Is the CCSD density matrix that of any state? HGeAl with Al–Ge at 3.9 Å, (6e, 7o)

The model geometry is Cs, with these bond lengths in Å: Al–Ge 2.30; Ge–H 1.69. Angle: H–Ge–Al 55°. From there Al–Ge is set to 3.9 Å, the pieces moving rigidly. H is the Coulomb Hamiltonian of 6 electrons in the 7 natural orbitals of a ¹A′ CASSCF/cc-pVDZ solution, with 20 inner orbitals (15 a′, 5 a″) kept full. This finite model is defined by its integrals in double precision, and its lower bounds say nothing about the continuum.

Orbitals (Cs labels; main atomic weights):
1 (a′): on Ge; Ge 4s 78%, Ge 4p 19%
2 (a′): Al 3s
3 (a′): σ(Al–Ge); Ge 4p 55%, Al 3p 43%
4 (a′): σ*(Al–Ge); Al 3p 55%, Ge 4p 42%
5 (a″): π(Al–Ge); Al 3p 73%, Ge 4p 16%, non-valence 11%
6 (a″): π*(Al–Ge); Ge 4p 73%, Al 3p 17%, non-valence 10%
7 (a′): Al 3p

The determinant Φ with occupations |2220000⟩ lies at −2317.7021 hartree. E is H's lowest singlet eigenvalue, in millihartree (mEh) from there, and −E will be called the correlation energy. Which positivity conditions do the CCSD moments break, and does that take the CCSD energy below E?

Energy bounds are rounded outwards (lower ones down, upper ones up), and the Hartree–Fock, MP2, CCSD and CCSD(T) energies towards E. The bounds' gaps, and the percentages that follow, come from the printed numbers.

⟨H⟩ is linear in the one- and two-electron density matrices (the moments), so its minimum under conditions that every state obeys is a lower bound, here certified in interval arithmetic. The minimizing moments are called the optimum. With annihilators a, occupations n = a†a and their total N, ⟨B†B⟩ ≥ 0 for any linear combination B of monomials aa (D), a†a† (Q) or a†a (G). For aaa (T1) or a†aa (T2), the three-electron terms cancel in ⟨B†B + BB†⟩ ≥ 0. The moments are spin-invariant, and obey the sum rules ⟨X(N − 6)⟩ = ⟨XS_z⟩ = 0 for X = 1 or a†a.

Full CI (260 ¹A′ functions) gives a state Ψ with the leading weights |2220000⟩ 0.798, |2202000⟩ 0.125, |2020002⟩ 0.014, |0220020⟩ 0.013, |2020200⟩ 0.010, |0220110⟩ 0.0059. Ψ proves E ≤ −78.545 and is numerically exact, so a lower bound's gap to that is its own slack. MP2, CCSD (iterated from the CISD amplitudes) and CCSD(T) are floating-point values for the same H, on the restricted Hartree–Fock solution that Φ relaxes to. Its HOMO–LUMO gap is 0.23 hartree. In mEh from Φ, it lies at −1.134, MP2 at −41.259, CCSD at −78.120 and CCSD(T) at −78.316.

The CCSD moments are symmetrized matrix elements between its left (Λ) and right states. They obey the sum rules and give its energy, but since the two states differ, squares need not be positive. Like the optima, they are uncertified. In this selection, n with no arrow counts both spins, and S is an orbital's spin.
rounded mean of | Ψ | CCSD | DQG+T1+T2 | DQG
n₁ | 1.950 | 1.951 | 1.950 | 1.939
n₂ | 1.909 | 1.911 | 1.909 | 1.884
n₃ | 1.714 | 1.718 | 1.714 | 1.685
n₄ | 0.279 | 0.277 | 0.279 | 0.293
n₅ | 0.050 | 0.049 | 0.050 | 0.069
n₆ | 0.049 | 0.049 | 0.049 | 0.062
n₇ | 0.048 | 0.046 | 0.048 | 0.069
a†₄↑a†₄↓a₃↓a₃↑ | −0.337 | −0.337 | −0.337 | −0.326
a†₇↑a†₇↓a₂↓a₂↑ | −0.129 | −0.130 | −0.129 | −0.142
a†₆↑a†₆↓a₁↓a₁↑ | −0.124 | −0.124 | −0.124 | −0.132
S₅·S₆ | −0.011 | −0.011 | −0.011 | −0.014
S₂·S₃ | −0.010 | −0.010 | −0.010 | −0.006

An eigenvalue is the least value of a condition's mean square over B with coefficients of norm 1. For the CCSD moments:
condition | eigenvalue | its operator B
D | −0.00082 | 0.55 a₄↓a₄↑ − 0.49 a₅↓a₅↑ − 0.47 a₇↓a₇↑ − 0.41 a₆↓a₆↑ + 0.19 a₃↓a₃↑ + …
Q | −0.00078 | 0.55 a†₂↑a†₃↓ − 0.55 a†₂↓a†₃↑ + 0.38 a†₂↑a†₂↓ + 0.36 a†₃↑a†₃↓ + 0.20 a†₄↑a†₄↓ + …
G | −0.00061 | 0.53 a†₂↑a₄↑ + 0.53 a†₂↓a₄↓ + 0.31 a†₃↑a₄↑ + 0.31 a†₃↓a₄↓ + 0.26 a†₂↑a₇↑ + …
T1 | −0.00041 | 0.80 a₅↑a₂↓a₂↑ − 0.39 a₆↑a₂↓a₂↑ − 0.26 a₅↑a₃↓a₃↑ − 0.19 a₅↑a₃↑a₂↓ + 0.18 a₅↑a₃↓a₂↑ + …
T2 | −0.0036 | 0.46 n₄↑a₃↑ + 0.46 n₄↓a₃↑ − 0.38 a†₃↓a₄↓a₄↑ + 0.19 n₂↓a₂↑ − 0.17 n₃↓a₃↑ + …

CCSD violates D, for example on orbitals 4 [σ*(Al–Ge)] and 6 [π*(Al–Ge)]. For B = a₆↓a₄↑, B†B = n₄↑n₆↓ has the mean 0.00341 in Ψ, but −0.00002 in CCSD.

CCSD violates Q, for example on orbitals 2 [Al 3s], 3 [σ(Al–Ge)], 4 [σ*(Al–Ge)] and 7 [Al 3p]. Take B₁ = a†₄↑a†₇↑ and B₂ = a†₂↑a†₃↑.
rounded mean of | Ψ | CCSD
B₁†B₁ = (1−n₄↑)(1−n₇↑) = 1 − n₄↑ − n₇↑ + n₄↑n₇↑ | 0.83969 | 0.83852
B₂†B₂ = (1−n₂↑)(1−n₃↑) = 1 − n₂↑ − n₃↑ + n₂↑n₃↑ | 0.00641 | 0.00003
B₁†B₂ = a₇↑a₄↑a†₂↑a†₃↑ = a†₂↑a†₃↑a₇↑a₄↑ | −0.00790 | −0.00789
In the last column the cross term's size exceeds the Cauchy–Schwarz limit √(0.83852×0.00003) = 0.00502. For B = B₁ + 73B₂, ⟨B†B⟩ = 0.83852 + 5329×0.00003 − 146×0.00789 = −0.15355, against 33.84518 in Ψ.

CCSD violates G, for example on orbitals 2 [Al 3s], 3 [σ(Al–Ge)] and 4 [σ*(Al–Ge)]. Take B₁ = a†₄↑a₃↓, B₂ = a†₄↑a₂↓ and B₃ = a†₂↑a₄↓.
rounded mean of | Ψ | CCSD
B₁†B₁ = n₃↓(1−n₄↑) = n₃↓ − n₃↓n₄↑ | 0.85372 | 0.85557
B₂†B₂ = n₂↓(1−n₄↑) = n₂↓ − n₂↓n₄↑ | 0.82397 | 0.81989
B₃†B₃ = (1−n₂↑)n₄↓ = n₄↓ − n₂↑n₄↓ | 0.00866 | 0.00278
B₁†B₂ = (1 − n₄↑)a†₃↓a₂↓ | 0.01452 | 0.01500
B₁†B₃ = a†₃↓a₄↑a†₂↑a₄↓ = −a†₂↑a†₃↓a₄↓a₄↑ | 0.03917 | 0.03827
B₂†B₃ = a†₂↓a₄↑a†₂↑a₄↓ = −a†₂↑a†₂↓a₄↓a₄↑ | 0.03315 | 0.03166
For B = B₁ + B₂ − 23B₃, the last column gives ⟨B†B⟩ = 0.85557 + 0.81989 + 529×0.00278 + 2×0.01500 − 46×0.03827 − 46×0.03166 = −0.04070, against 2.96115 in Ψ.

CCSD violates T1, for example on orbitals 1 [on Ge], 2 [Al 3s], 3 [σ(Al–Ge)], 4 [σ*(Al–Ge)] and 7 [Al 3p]. Take B₁ = a₄↑a₂↑a₁↑, B₂ = a₇↑a₃↑a₁↑ and B₃ = a₇↑a₃↑a₂↑ (braces are anticommutators).
rounded mean of | Ψ | CCSD
{B₁†, B₁} = n₁↑n₂↑n₄↑ + (1−n₁↑)(1−n₂↑)(1−n₄↑) = 1 − n₁↑ − n₂↑ − n₄↑ + n₁↑n₂↑ + n₁↑n₄↑ + n₂↑n₄↑ | 0.127188 | 0.134797
{B₂†, B₂} = n₁↑n₃↑n₇↑ + (1−n₁↑)(1−n₃↑)(1−n₇↑) | 0.020434 | 0.020019
{B₃†, B₃} = n₂↑n₃↑n₇↑ + (1−n₂↑)(1−n₃↑)(1−n₇↑) | 0.003298 | 0.000025
{B₁†, B₂} = [n₁↑ + (1−n₁↑)]a†₂↑a†₄↑a₇↑a₃↑ = a†₂↑a†₄↑a₇↑a₃↑ | −0.002591 | −0.002988
{B₁†, B₃} = −[n₂↑ + (1−n₂↑)]a†₁↑a†₄↑a₇↑a₃↑ = −a†₁↑a†₄↑a₇↑a₃↑ | 0.001700 | 0.001404
{B₂†, B₃} = [n₃↑n₇↑ − (1−n₃↑)(1−n₇↑)]a†₁↑a₂↑ = −(1 − n₃↑ − n₇↑)a†₁↑a₂↑ | 0.000651 | 0.000690
For B = B₁ + 2B₂ − 56B₃, the last column gives ⟨B†B + BB†⟩ = 0.134797 + 4×0.020019 + 3136×0.000025 − 4×0.002988 − 112×0.001404 − 224×0.000690 = −0.030487, against 10.204864 in Ψ.

The lower bounds L are:
conditions | L | gap over −E | seconds
DQ | −799.318 | 918% | 0.2
DQG | −85.119 | 8.4% | 0.2
DQG+T1 | −80.857 | 2.9% | 0.4
DQG+T1+T2 | −78.570 | 0.032% | 2.9
Each comes with an identity ⟨H⟩ − L = a sum of squares, which holds for any moments that obey the sum rules. Split by condition, the certificates found give, in mEh:
certificate | moments | D | Q | G | T1 | T2 | rounding | ⟨H⟩ − L
DQ | Ψ | 699.958 | 20.814 | – | – | – | 0.001 | 720.773
DQ | CCSD | 700.688 | 20.511 | – | – | – | −0.001 | 721.198
DQG | Ψ | 0.818 | 1.952 | 3.803 | – | – | 0.001 | 6.574
DQG | CCSD | 0.976 | 2.083 | 3.941 | – | – | −0.001 | 6.999
DQG+T1 | Ψ | 0.106 | 0.428 | 0.916 | 0.860 | – | 0.002 | 2.312
DQG+T1 | CCSD | 0.192 | 0.570 | 0.962 | 1.013 | – | 0.000 | 2.737
DQG+T1+T2 | Ψ | 0.004 | 0.003 | 0.002 | 0.000 | 0.016 | 0.000 | 0.025
DQG+T1+T2 | CCSD | 0.132 | 0.036 | 0.019 | 0.001 | 0.262 | 0.000 | 0.450

CCSD is at least 0.425 mEh above E (about 0.54% of −E), although no state has its moments. CCSD(T) is at least 0.229 mEh above E (about 0.29% of −E). MP2 is at least 37.286 mEh above E (about 47% of −E).